Tsirelson's bound for a Bell operator with 5 + 5 observables

Hermitian operators Aᵢ on one system and Bⱼ on another all square to 1. Let E₀ be the least mean of H over all such operators and all states. Does the bound for numbers ±1 still hold?
  (a) H = A₁(B₁ + 2B₂ + B₃ + 3B₄) + A₂(2B₁ + B₂ − B₃ + 3B₅) + A₃(2B₁ + 3B₃) + A₄(3B₁ − 3B₃ − B₄ − 2B₅) + A₅(2B₂ − B₃ + 3B₄)
  (b) H = A₁(2B₁ + 2B₂ + 2B₃ + B₄) + A₂(B₁ + B₂ − B₃ + 2B₅) + A₃(2B₁ + B₃) + A₄(2B₁ − B₃ − B₄ − B₅) + A₅(2B₂ − B₃ − 2B₄)
  (c) H = A₁(2B₁ + 2B₂ + 2B₃ + 2B₄) + A₂(2B₁ − 2B₂ + 2B₃ − B₅) + A₃(2B₁ + B₃) + A₄(B₁ − 2B₃ − 2B₄ − B₅) + A₅(B₂ + B₃ − 2B₄)

Bounds are rounded outwards (lower ones down, upper ones up). Percentages come from the rounded numbers as printed.

(a) Write H = Σ AᵢCᵢ. With numbers ±1, the best A's give −Σ|Cᵢ|, and B₁ = 1 loses nothing. The signs of the B's give Σ|Cᵢ| = 24 for +++++, 18 for ++++−, 14 for +++−+, 12 for +++−−, 22 for ++−++, 20 for ++−+−, 14 for ++−−+, 12 for ++−−−, 14 for +−+++, 12 for +−++−, 18 for +−+−+, 20 for +−+−−, 12 for +−−++, 12 for +−−+−, 20 for +−−−+, 20 for +−−−−. So classically H ≥ −24.

For operators, with braces for anticommutators,
  C₁² = 15 + 2{B₁, B₂} + {B₁, B₃} + 3{B₁, B₄} + 2{B₂, B₃} + 6{B₂, B₄} + 3{B₃, B₄}
  C₂² = 15 + 2{B₁, B₂} − 2{B₁, B₃} + 6{B₁, B₅} − {B₂, B₃} + 3{B₂, B₅} − 3{B₃, B₅}
  C₃² = 13 + 6{B₁, B₃}
  C₄² = 23 − 9{B₁, B₃} − 3{B₁, B₄} − 6{B₁, B₅} + 3{B₃, B₄} + 6{B₃, B₅} + 2{B₄, B₅}
  C₅² = 14 − 2{B₂, B₃} + 6{B₂, B₄} − 3{B₃, B₄}
Weights are chosen roughly in proportion to 1/√⟨Cᵢ²⟩ at a numerical minimum of ⟨H⟩. The anticommutators cancel or fit into squares: W = 3C₁² + 4C₂² + 6C₃² + 4C₄² + 5C₅² = 345 + 14{B₁, B₂} − 5{B₁, B₃} − 3{B₁, B₄} − 8{B₂, B₃} + 48{B₂, B₄} + 12{B₂, B₅} + 6{B₃, B₄} + 12{B₃, B₅} + 8{B₄, B₅} = 517 − [(4/7)(−3B₂ − 3B₃ − 2B₄ + 7B₅)² + (1/10)(10B₁ − 14B₂ + 5B₃ + 3B₄)² + (3/154)(46B₂ + 11B₃ − 51B₄)² + (3/1045)(19B₂ − 28B₄)² + (17/19)B₄²] ≤ 517. As ⟨AᵢCᵢ⟩² ≤ ⟨Cᵢ²⟩, Cauchy–Schwarz gives ⟨H⟩² ≤ (1/3 + 1/4 + 1/6 + 1/4 + 1/5)·517 = 3102/5, and E₀ ≥ −24.9079.

In a singlet, spin components along unit vectors a and b have the mean product −a·b, so an Aᵢ along Cᵢ gives minus its length. With Pauli matrices Z and X, take B₁ = Z, B₂ = (4/5)Z + (3/5)X, B₃ = X, B₄ = (3/5)Z + (4/5)X, B₅ = (3/5)Z + (4/5)X. Then
  C₁ = (22/5)Z + (23/5)X, of length √1013/5
  C₂ = (23/5)Z + 2X, of length √629/5
  C₃ = 2Z + 3X, of length √13
  C₄ = (6/5)Z − (27/5)X, of length 3√85/5
  C₅ = (17/5)Z + (13/5)X, of length √458/5
and ⟨H⟩ ≤ −24.7989, which breaks the classical bound.

Hence −24.9079 ≤ E₀ ≤ −24.7989, a gap of 14% of the trial state's violation of the classical bound (24.7989 − 24 = 0.7989).

(b) The signs of the B's give Σ|Cᵢ| = 15 for +++++, 13 for ++++−, 15 for +++−+, 15 for +++−−, 11 for ++−++, 9 for ++−+−, 15 for ++−−+, 13 for ++−−−, 13 for +−+++, 15 for +−++−, 7 for +−+−+, 11 for +−+−−, 9 for +−−++, 9 for +−−+−, 11 for +−−−+, 11 for +−−−−. So classically H ≥ −15.

For operators,
  C₁² = 13 + 4{B₁, B₂} + 4{B₁, B₃} + 2{B₁, B₄} + 4{B₂, B₃} + 2{B₂, B₄} + 2{B₃, B₄}
  C₂² = 7 + {B₁, B₂} − {B₁, B₃} + 2{B₁, B₅} − {B₂, B₃} + 2{B₂, B₅} − 2{B₃, B₅}
  C₃² = 5 + 2{B₁, B₃}
  C₄² = 7 − 2{B₁, B₃} − 2{B₁, B₄} − 2{B₁, B₅} + {B₃, B₄} + {B₃, B₅} + {B₄, B₅}
  C₅² = 9 − 2{B₂, B₃} − 4{B₂, B₄} + 2{B₃, B₄}
Then W = 3C₁² + 4C₂² + 6C₃² + 5C₄² + 4C₅² = 168 + 16{B₁, B₂} + 10{B₁, B₃} − 4{B₁, B₄} − 2{B₁, B₅} − 10{B₂, B₄} + 8{B₂, B₅} + 19{B₃, B₄} − 3{B₃, B₅} + 5{B₄, B₅} = 258 − [(2/15)(−8B₁ + 15B₂ + 5B₄ − 4B₅)² + (1/20)(−10B₁ + 20B₃ − 19B₄ + 3B₅)² + (1/420)(14B₁ − 5B₄ − 23B₅)² + (1/770)(17B₄ + 11B₅)² + (2/11)B₄²] ≤ 258. So ⟨H⟩² ≤ (1/3 + 1/4 + 1/6 + 1/5 + 1/4)·258 = 1548/5, and E₀ ≥ −17.5955.

Take B₁ = Z, B₂ = Z, B₃ = X, B₄ = −(5/13)Z + (12/13)X, B₅ = (4/5)Z + (3/5)X. Then
  C₁ = (47/13)Z + (38/13)X, of length √3653/13
  C₂ = (18/5)Z + (1/5)X, of length √13
  C₃ = 2Z + X, of length √5
  C₄ = (103/65)Z − (164/65)X, of length √37505/65
  C₅ = (36/13)Z − (37/13)X, of length √2665/13
and ⟨H⟩ ≤ −17.4413, which breaks the classical bound.

Hence −17.5955 ≤ E₀ ≤ −17.4413, a gap of 6.3% of the trial state's violation of the classical bound (17.4413 − 15 = 2.4413).

(c) The signs of the B's give Σ|Cᵢ| = 16 for +++++, 16 for ++++−, 12 for +++−+, 16 for +++−−, 10 for ++−++, 10 for ++−+−, 10 for ++−−+, 10 for ++−−−, 18 for +−+++, 18 for +−++−, 10 for +−+−+, 14 for +−+−−, 6 for +−−++, 10 for +−−+−, 10 for +−−−+, 14 for +−−−−. So classically H ≥ −18.

For operators,
  C₁² = 16 + 4{B₁, B₂} + 4{B₁, B₃} + 4{B₁, B₄} + 4{B₂, B₃} + 4{B₂, B₄} + 4{B₃, B₄}
  C₂² = 13 − 4{B₁, B₂} + 4{B₁, B₃} − 2{B₁, B₅} − 4{B₂, B₃} + 2{B₂, B₅} − 2{B₃, B₅}
  C₃² = 5 + 2{B₁, B₃}
  C₄² = 10 − 2{B₁, B₃} − 2{B₁, B₄} − {B₁, B₅} + 4{B₃, B₄} + 2{B₃, B₅} + 2{B₄, B₅}
  C₅² = 6 + {B₂, B₃} − 2{B₂, B₄} − 2{B₃, B₄}
Then W = 2C₁² + 2C₂² + 3C₃² + 3C₄² + 6C₅² = 139 + 16{B₁, B₃} + 2{B₁, B₄} − 7{B₁, B₅} + 6{B₂, B₃} − 4{B₂, B₄} + 4{B₂, B₅} + 8{B₃, B₄} + 2{B₃, B₅} + 6{B₄, B₅} = 206 − [(2/3)(3B₂ − 3B₃ + 2B₄ − 2B₅)² + (2/33)(−3B₁ − 6B₃ + 11B₄ − 5B₅)² + (1/341)(67B₁ − 86B₃ + 31B₅)² + (1/31)(−3B₁ + 2B₃)²] ≤ 206. So ⟨H⟩² ≤ (1/2 + 1/2 + 1/3 + 1/3 + 1/6)·206 = 1133/3, and E₀ ≥ −19.4337.

Take B₁ = Z, B₂ = −(3/5)Z − (4/5)X, B₃ = (4/5)Z − (3/5)X, B₄ = (4/5)Z − (3/5)X, B₅ = −(3/5)Z − (4/5)X. Then
  C₁ = 4Z − 4X, of length 4√2
  C₂ = (27/5)Z + (6/5)X, of length 3√85/5
  C₃ = (14/5)Z − (3/5)X, of length √205/5
  C₄ = −(8/5)Z + (16/5)X, of length 8√5/5
  C₅ = −(7/5)Z − (1/5)X, of length √2
and ⟨H⟩ ≤ −19.0440, which breaks the classical bound.

Hence −19.4337 ≤ E₀ ≤ −19.0440, a gap of 37% of the trial state's violation of the classical bound (19.044 − 18 = 1.044).